2 + 8 unequal charges on the sphere S² with the long-range repulsion −r

10 classical particles lie on the unit sphere in ℝ³: 2 of kind A with charge q = 1 and 8 of kind B with charge q = 4. A pair at chord distance r has the energy qq′ times −r. Enclose the lowest total energy E₀.

Bounds are rounded outwards (lower ones down, upper ones up). Unless stated otherwise, gaps come from the printed bounds, and shares of the gap are rounded so that they add up.

With t = x·y = 1 − r²/2, two unit charges have f(t) = −(2 − 2t)^(1/2). The zonal polynomials of S² are P₁ = t, P₂ = (3t² − 1)/2, P₃ = (5t³ − 3t)/2, P₄ = (35t⁴ − 30t² + 3)/8, … By the addition theorem, Σ_ij z_i z_j P_k(t_ij) ≥ 0 for any weights z.

First take z = q. Then any h = Σ c_k P_k ≤ f with c₁, c₂, … ≥ 0 gives E₀ ≥ [1156c₀ − 130h(1)]/2, as Σq = 34 and Σq² = 130. That is the Delsarte–Yudin problem for M = 578/65 ≈ 8.892 equal particles. If their low multipoles vanished, a particle's partners would have Σ t^j = M⟨t^j⟩ − 1, with the uniform average ⟨t^j⟩, that is −1, 1.9641, −1, 0.7785, … The best h of degree m touches f at the nodes t of their Gauss or Radau rule, with weights w, and proves 65 Σ w f. The table uses the unrounded t and w.
m | t (w) | f(t) | lower bound
1 | −0.127 (7.89) | −1.501 | −770.1
2 | −1 (1.85), 0.140 (6.05) | −2.000, −1.312 | −755.44
3 | −0.693 (3.32), 0.284 (4.57) | −1.840, −1.196 | −752.629

A single h touches f at the same t for all pairs, whatever their charges. Instead give pairs of the kinds a and b their own h_ab = c_ab + Σ G_k[a, b] P_k ≤ f. If the matrices G_k are positive semidefinite, each multipole term T_k = ½ Σ_ij q_i q_j G_k[a_i, a_j] P_k(t_ij) is nonnegative, and E is a constant plus Σ_pairs qq′(f − h_ab) + Σ T_k. A certificate of degree 4, checked in interval arithmetic, is
h_AA = −1.35801 + 0.7968 P₁ + 0.187 P₂ + 0.0842 P₃ + 0.052 P₄
h_AB = −1.34361 + 0.7741 P₁ + 0.1547 P₂ + 0.0482 P₃ + 0.0112 P₄
h_BB = −1.35187 + 0.7521 P₁ + 0.128 P₂ + 0.0277 P₃ + 0.0025 P₄
The G_k pass an exact positivity test, with determinants 4.2×10⁻⁵, 3.9×10⁻⁶, 9.1×10⁻⁶, 4.6×10⁻⁶. The constant is qq′c_ab for each pair, less ½q² Σ_k G_k[a, a] for each particle:
E₀ ≥ 1 × (−1.35801) + 64 × (−1.34361) + 448 × (−1.35187) − 1 × 1.12 − 64 × 0.9103 = −752.36601.

Semidefinite programs give the best certificates. The middle columns are the dual optimum's nearest shell with at least 0.05 partners, as t (partners), and are uncertified.
degree | A around A | A around B | B around B | lower bound | seconds
1 | 0.061 (1) | −0.035 (2) | −0.14 (7) | −770.0 | 0.06
2 | 0.422 (1) | 0.281 (1.49) | 0.117 (5.4) | −755.31 | 0.08
4 | −1 (1) | 0.544 (0.97) | 0.238 (4.23) | −752.3491 | 0.2
5 | −1 (0.96) | 0.543 (0.97) | 0.239 (4.23) | −752.3489 | 0.3
9 | −1 (1) | 0.544 (0.96) | 0.248 (4.08) | −752.3120 | 0.4
16 | −0.999 (1) | 0.541 (0.97) | 0.249 (4.08) | −752.3113 | 0.5

The best of 800 numerical descents (point group D4d) has its nearest pairs in these ranges (up to four in a row).
pairs | t (partners) | energy of all such pairs
A around A | −1 (1) | −2.0000
A around B | 0.53 (1), −0.53 (1) | −87.0215
B around B | 0.28 to 0.23 (4), −0.44 (1), −0.79 (2) | −663.2674
So −752.3113 ≤ E₀ ≤ −752.2889. Relative to the correlation energy (the 68.29 saved over random positions), the gap is 0.50% with a single h of degree 3, and with matrices 26% at degree 1, 4.4% at 2, 0.088% at 4, 0.088% at 5, 0.034% at 9 and 0.033% at 16.

From unrounded values, the last gap comes from T₇ (62%), f − h on BB pairs (21%), T₂ (8%), T₁₂ (7%) and other terms, each no larger (2% in all). In the degree-16 certificate, the top eigenvectors of G₁, G₂, …, times the charges, weight a B 3.88, 3.31, 2.3, 0.78 times as much as an A, against the charge ratio 4.